Ground state of 22 particles with the Yukawa repulsion exp(−2r)/r on a prolate spheroid

22 identical classical particles lie on the spheroid ρ² + (z/2)² = 1 (ρ is the distance from the z axis). Each of the 231 pairs adds v = exp(−2r)/r, with r the straight-line distance. Enclose the lowest energy E₀ over all configurations.

Bounds are rounded outwards (lower ones down, upper ones up). Gaps come from the printed bounds.

The tangent in r² at r = 2.9 gives v ≥ 0.0045935 − 0.00042207r² (rounded outwards). All points lie in a ball of squared radius 4, so Σ_pairs r² ≤ 1936, and E₀ ≥ 0.24. A regular 22-gon at ρ = 1 has the distances 0.285, 0.563, 0.831, 1.081, 1.31, 1.511, 1.683, 1.819, 1.919, 1.98, 2. Unrounded, they give v = 1.99, 0.575, 0.228, 0.106, 0.0556, 0.0322, 0.0205, 0.0145, 0.0112, 0.00964, 0.00916, so E₀ ≤ 67.1.

The best of 600 numerical descents (point group D2d), with its particles grouped by place on the meridian, and with distances and energies from the unrounded positions:
particles | ρ | z | azimuths φ (°) | nearest r | Σv within
1 | 0 | 2 | – | 0.894 | 0
4 | 0.69 to 0.75 | 1.33 to 1.44 | 0 90 180 270 | 0.89 to 1 | 0.5799
4 | 0.955 | 0.591 | 34 146 214 326 | 0.967 | 0.2911
2 | 0.991 | 0.261 | 90 270 | 0.967 | 0.0096
2 | 0.991 | −0.261 | 0 180 | 0.967 | 0.0096
4 | 0.955 | −0.591 | 56 124 236 304 | 0.967 | 0.2911
4 | 0.69 to 0.75 | −1.44 to −1.33 | 0 90 180 270 | 0.89 to 1 | 0.5799
1 | 0 | −2 | – | 0.894 | 0
Pairs between rows add 7.5366. The total, verified and rounded up, gives E₀ ≤ 9.298.

Let K(x, x′) = Σ_m K_m(s, s′) cos m(φ − φ′), s being the place on the meridian. If each K_m is a positive semidefinite form in a few functions of s, then Σ_ij K, with i = j included, is a sum of squares. Subtracting it and sharing the one-body terms among the pairs gives E₀ ≥ 231 min [v − 2K(x, x′) + W(x) + W(x′)] with W = −K(x, x)/21. With functions adapted to the trial configuration above, a semidefinite program picks K at sampled positions, and the minimum is then bounded rigorously on small cells that cover all positions. Its dual, the relaxed optimum, is a pair distribution that no configuration need have. The table gives its (uncertified) particle count and mean z in zones cut midway between the rows above. Gaps are relative to 22a|v′(a)| = 9.65, with a = 0.967 the median nearest distance.
functions for m = 0, 1, … | relaxed optimum | lower bound | gap | seconds
5 3 1 | 1.31 at 1.93, 2.01 at 1.51, 7.19 at 0.68, 0.76 at 0.07, 0.15 at −0.31, 7.33 at −0.67, 1.92 at −1.53, 1.33 at −1.93 | 5.69 | 37% | 4.1
7 5 3 1 | 1.17 at 1.93, 2.86 at 1.45, 5.78 at 0.62, 1.18 at 0.37, 1.35 at −0.39, 5.63 at −0.62, 2.91 at −1.46, 1.12 at −1.94 | 7.75 | 16% | 5.8
10 7 6 4 3 1 | 1.09 at 1.95, 3.67 at 1.36, 3.64 at 0.72, 3.41 at 0.1, 1.65 at −0.17, 3.64 at −0.7, 3.82 at −1.35, 1.08 at −1.96 | 9.086 | 2.2% | 6.9
13 11 9 8 7 5 3 1 | 0.95 at 1.99, 4.27 at 1.36, 3.71 at 0.57, 2.08 at 0.29, 2.07 at −0.3, 3.68 at −0.57, 4.29 at −1.36, 0.95 at −1.99 | 9.221 | 0.80% | 10
13 12 12 11 10 8 7 5 3 1 | 0.97 at 1.99, 4.21 at 1.36, 4.03 at 0.56, 1.81 at 0.25, 1.83 at −0.27, 3.96 at −0.57, 4.21 at −1.36, 0.98 at −1.99 | 9.236 | 0.64% | 16

A harmonic costs nothing on a thin ring where its own sum vanishes. On the trial's first row of 4, the unrounded angles give Σ_ij cos m(φ − φ′) = 0, 0, 0, 16, 0, 0, 0, 16, 0 for m = 1 to 9. Of the best kernel's gap of 0.062 (with shares from unrounded values), 19% is the trial's Σ_ij K, led by m = 2 (9%), m = 0 (4%) and m = 4 (3%). Passing from sampled positions to whole cells loses 40%, and the rest is pairs above the minimum.

The number n of particles with |z| < 2 cos(11π/32) ≈ 0.943 is 12 in the trial and 11.60 in the best kernel's relaxed optimum. Adding up the table's zones by their means would give 11.63, but the cut runs through a zone. Once n is fixed, pairs with two, one or no particles there can have separate minima. For n = 12 a new kernel gives 66 × 0.040015 + 120 × 0.040006 + 45 × 0.039928 ≥ 9.238. One more kernel is made for n = 0 to 11 together and one for n = 13 to 22 together (45 s in all), and each n takes the best bound from any kernel, the earlier ones included:
n | E, at least
0 | 9.256
1 | 9.254
2 | 9.252
3 | 9.250
4 | 9.248
5 | 9.247
6 | 9.245
7 | 9.243
8 | 9.242
9 | 9.240
10 | 9.239
11 to 12 | 9.238
13 | 9.241
14 | 9.252
15 | 9.263
16 | 9.273
17 | 9.282
18 | 9.291
19 to 22 | 9.299
Bounds above 9.298 rule out all but n = 0 to 18 for a ground state. In all, 9.238 ≤ E₀ ≤ 9.298, a gap of 0.62% against the tangent's 94%.